Ground-state energy in 9 dimensions of jellium with the logarithmic repulsion −ln r

Identical classical particles lie in 9 dimensions at mean density 1, with the pair energy v(r) = −ln r. A uniform neutralizing background removes the k = 0 Fourier component. Bound e₀, the infimum of the energy per particle e over all periodic configurations, with any cell and any number of particles in it.

Bounds are rounded outwards (lower ones down, upper ones up). Gaps come from the printed bounds.

The potential is a mixture of Gaussians, v = ∫ exp(−τr²) dμ with dμ = dτ/(2τ), up to a constant. Each is positive and has a positive transform, so it contributes at least the larger of 0 and [(π/τ)^(9/2) − 1]/2, before the background is subtracted. So split v at τ = π into the narrow part s = ½E₁(πr²) and the wide part w, with ŵ(k) = ∫₀^π (π/τ)^(9/2) exp(−π²k²/τ) dμ. Poisson summation gives
e = b + ½ Σ n s(r) + ½ Σ m ŵ(k),
where n is the mean number of partners at distance r, m ≥ 0 is the Bragg intensity at |k| > 0 (1 for each reciprocal vector of a lattice), and transforms use exp(−2πik·x). Both sums are nonnegative, as in Onsager's argument, so e₀ ≥ b = [−ŝ(0) − w(0)]/2 ≈ (−0.111111 − 0.860973)/2, which rounds down to −0.486042.

The lowest six of 8 crystals, with both sums taken over all shells and their tails bounded:
crystal | first two r (n) | ½ Σ n s | first two k (m) | ½ Σ m ŵ | e, at most
D₉⁺ | 1.414 (144), 1.5 (256) | 0.016412 | 1.414 (144), 1.5 (256) | 0.033102 | −0.43652
A₉⁺⁵ | 1.331 (90), 1.488 (90) | 0.01893264 | 1.344 (90), 1.503 (252) | 0.03990940 | −0.42719
A₉⁺² | 1.344 (90), 1.503 (252) | 0.01872 | 1.331 (90), 1.488 (90) | 0.04106 | −0.42626
D₉* | 1.08 (18), 1.527 (144) | 0.03240 | 1.309 (144), 1.852 (2034) | 0.06393 | −0.38971
A₉* | 1.078 (20), 1.438 (90) | 0.03647 | 1.244 (90), 1.76 (1260) | 0.08185 | −0.36772
D₉ | 1.309 (144), 1.852 (2034) | 0.027253 | 1.08 (18), 1.527 (144) | 0.103604 | −0.35518

The sums can't both be small. For any radial Schwartz function g, Σ n g(r) − Σ m ĝ(k) = ĝ(0) − g(0), so g ≤ s and ĝ ≥ −ŵ give Cohn and Kumar's bound e₀ ≥ b + [ĝ(0) − g(0)]/2. One shell, the same in r and k, satisfies this identity for every cubic in x = πr² times e⁻ˣ if 8x² − 78x + 143 = 0 and n = m = eˣ/((4/9)x − 1). The larger root is x = 7.302, so r = 1.5246 and n = 660.6. A cubic can thus gain at most (660.6/2)(4.110×10⁻⁵ + 7.752×10⁻⁵), which rounds up to 0.0392. With x = πr² and y = πk², the transform takes x, x², x³ times e⁻ˣ to 4.5 − y, 24.75 − 11y + y², 160.875 − 107.25y + 19.5y² − y³ times e⁻ʸ. So
g = (−0.078 − 0.00465x + 0.0101x² − 0.000943x³) e⁻ˣ has
ĝ = (−0.000655125 − 0.00531325y − 0.0082885y² + 0.000943y³) e⁻ʸ.
Interval arithmetic proves both inequalities for this pair, which gains 0.0386724375: e₀ ≥ −0.448.

Optimized polynomials, verified in the same way. Gaps are relative to the unit coupling. The shells (uncertified) are the first with a weight over 0.001 in the relaxed optimum, the cheapest n, m ≥ 0 that obey Poisson's formula to that degree. No configuration need have them.
degree | r (n) | k (m) | lower bound | gap | seconds
3 | 1.525 (661) | 1.525 (661) | −0.4469 | 1.0% | 0.06
7 | 1.474 (437), 2.114 (7732) | 1.474 (437), 2.114 (7732) | −0.43995 | 0.34% | 0.08
11 | 1.464 (402), 2.053 (5143) | 1.464 (402), 2.053 (5143) | −0.43859 | 0.21% | 0.1
19 | 1.461 (391), 2.032 (4417) | 1.461 (391), 2.032 (4417) | −0.43818 | 0.17% | 0.1
31 | 1.46 (390), 2.03 (4348) | 1.46 (390), 2.03 (4348) | −0.43815 | 0.16% | 0.2
So −0.43815 ≤ e₀ ≤ −0.43652.

On the D₉⁺ crystal, the slack n (s − g)/2 or m (ŵ + ĝ)/2 of the last g is shared as 23.6% at r = 1.414, 15.1% at r = 1.5, 1.6% at r = 2, 34.1% at k = 1.414, 20.3% at k = 1.5, 1.8% at k = 2 and 3.5% farther out.

With the g of degree 31, Σ n (s − g) is at most twice the gap of 0.00163 in any configuration at least as good as the best crystal here. For r ≤ 1.15, s − g ≥ 0.0013, so a particle averages at most 2.6 partners there, where an ideal gas has 12.